Hydrogen in a three-quarter ball: Temple and Lehmann bounds

In atomic units, H = −½∇² − 1/r acts in the 3D continuum region r < 5, 0 < φ < 3π/2, with ψ = 0 at r = 5 and ψ = 0 on the flat part of the boundary. The wave function is regular at r = 0. Enclose E, the second level with the angular factor (sin θ)^(2/3) sin(2φ/3). Levels are counted within that sector.

Bounds, including intermediate ones, are rounded outwards (lower ones down, upper ones up). Gaps and percentages come from the printed numbers.

If E < ρ ≤ E₃, the third level, then (H − E)(H − ρ) ≥ 0. That gives Temple's E ≥ ⟨H⟩ − variance/(ρ − ⟨H⟩) whenever ⟨H⟩ < ρ. Removing the wall at r = 5 lowers every level, to the Coulomb level n = 2/3 + 3 = 11/3, so E₃ ≥ −1²/(2·(11/3)²) ≥ −0.03720. A share 0.29 of the kinetic energy holds −1/r above its level n = 5/3, −0.18/0.29. The other 0.71 sees the empty cavity, whose third level exceeds 2.171, so E₃ ≥ 0.71·2.171 − 0.18/0.29 ≥ 0.9207. The tangent 1/r ≤ (5/9)/r² + 9/20 turns the empty cavity's Bessel order 7/6 into 1/2. That function's third positive zero exceeds 9.424, so E₃ ≥ 9.424²/50 − 9/20 ≥ 1.326. Rounding down, take ρ = 1.3.

The angular factor is an eigenfunction of the angular Laplacian with eigenvalue −10/9. Put r = 5x and write the radial function as r^(2/3) f(x). On 0 < x < 1,
  Hf = [−3x f″ − 10f′ − 30f]/(150x).
The measure is x^(10/3) dx, and f needs f(1) = 0. The first three basis functions are
  f₁ = 1 − x,  Hf₁ = −(2/15)/x + 1/5
  f₂ = x − x²,  Hf₂ = −(1/15)/x − 2/75 + (1/5)x
  f₃ = x² − x³,  Hf₃ = −13/75 + (3/25)x + (1/5)x²
i, j | ⟨fᵢ, fⱼ⟩ | ⟨fᵢ, Hfⱼ⟩ | ⟨Hfᵢ, Hfⱼ⟩
1, 1 | 27/1976 | −3/5200 | 29/34125
1, 2 | 27/3344 | 3/19760 | 2707/2730000
2, 2 | 27/5225 | 687/1086800 | 673/518700
1, 3 | 27/5225 | 3/8360 | 7831/7410000
2, 3 | 27/7700 | 303/418000 | 7586/5094375
3, 3 | 27/10850 | 267/332500 | 5659/3135000

The 2×2 secular equation 78975ε² − 46728ε − 5654 = 0 has roots −0.10305 and 0.69474 (rounded up), so E ≤ 0.69474. Lehmann's vector, which maximizes the Temple bound, is near
  f = f₂ = x − x²,
  Hf = −(1/15)/x − 2/75 + (1/5)x,
with ⟨H⟩ = 229/1872 ≈ 0.1223 and variance 0.2361. Subtracting 0.2361/1.178 ≈ 0.2004 gives E ≥ −0.079.
The 3×3 secular equation 1895400ε³ − 4673700ε² + 1516914ε + 225029 = 0 has roots −0.10965, 0.52910 and 2.0464 (rounded up), so E ≤ 0.52910. Lehmann's vector is near
  f = 19f₁ − 54f₂ + 31f₃ = 19 − 73x + 85x² − 31x³,
  Hf = (16/15)/x − 2/15 − (177/25)x + (31/5)x²,
with ⟨H⟩ ≈ 0.52972 and variance 0.008432. Subtracting 0.008432/0.7703 ≈ 0.01095 gives E ≥ 0.5187.

More polynomials close the gap, which is given relative to Δ = E₃ − E ≈ 1.05:
functions | Ritz upper | Temple with Ritz's vector | Lehmann lower | gap/Δ | seconds
2 | 0.70 | −0.33 | −0.08 | 0.74 | 0.002
3 | 0.5291 | 0.5153 | 0.5193 | 0.0093 | 0.002
4 | 0.5289 | 0.5108 | 0.5213 | 0.0072 | 0.004
5 | 0.527457 | 0.527276 | 0.527403 | 5.1e-5 | 0.005
7 | 0.52745218 | 0.52745148 | 0.52745193 | 2.4e-7 | 0.007
9 | 0.52745216013 | 0.52745215951 | 0.52745215991 | 2.1e-10 | 0.01

The lower bound that each floor gives, with three functions (the last is min Hψ/ψ for a polynomial with two nodes):
floor | ρ | Lehmann
free atom | −0.0372 | no bound
shared kinetic energy | 0.9207 | 0.50921
inverse-square tangent | 1.326 | 0.51973
local energy | 1.58 | 0.52223
At ρ = 1.3, raising the lower bound from 0.5193 to 0.52745215991 closes 83% of the 3-function gap.

Local-energy bounds on the same level with ∂ψ/∂r = −σψ at r = 5:
σ | lower | upper
0 | 0.1130 | 0.1131
0.2 | 0.1628 | 0.1629
2 | 0.3905 | 0.3906
∞ (ψ = 0) | 0.5274 | 0.5275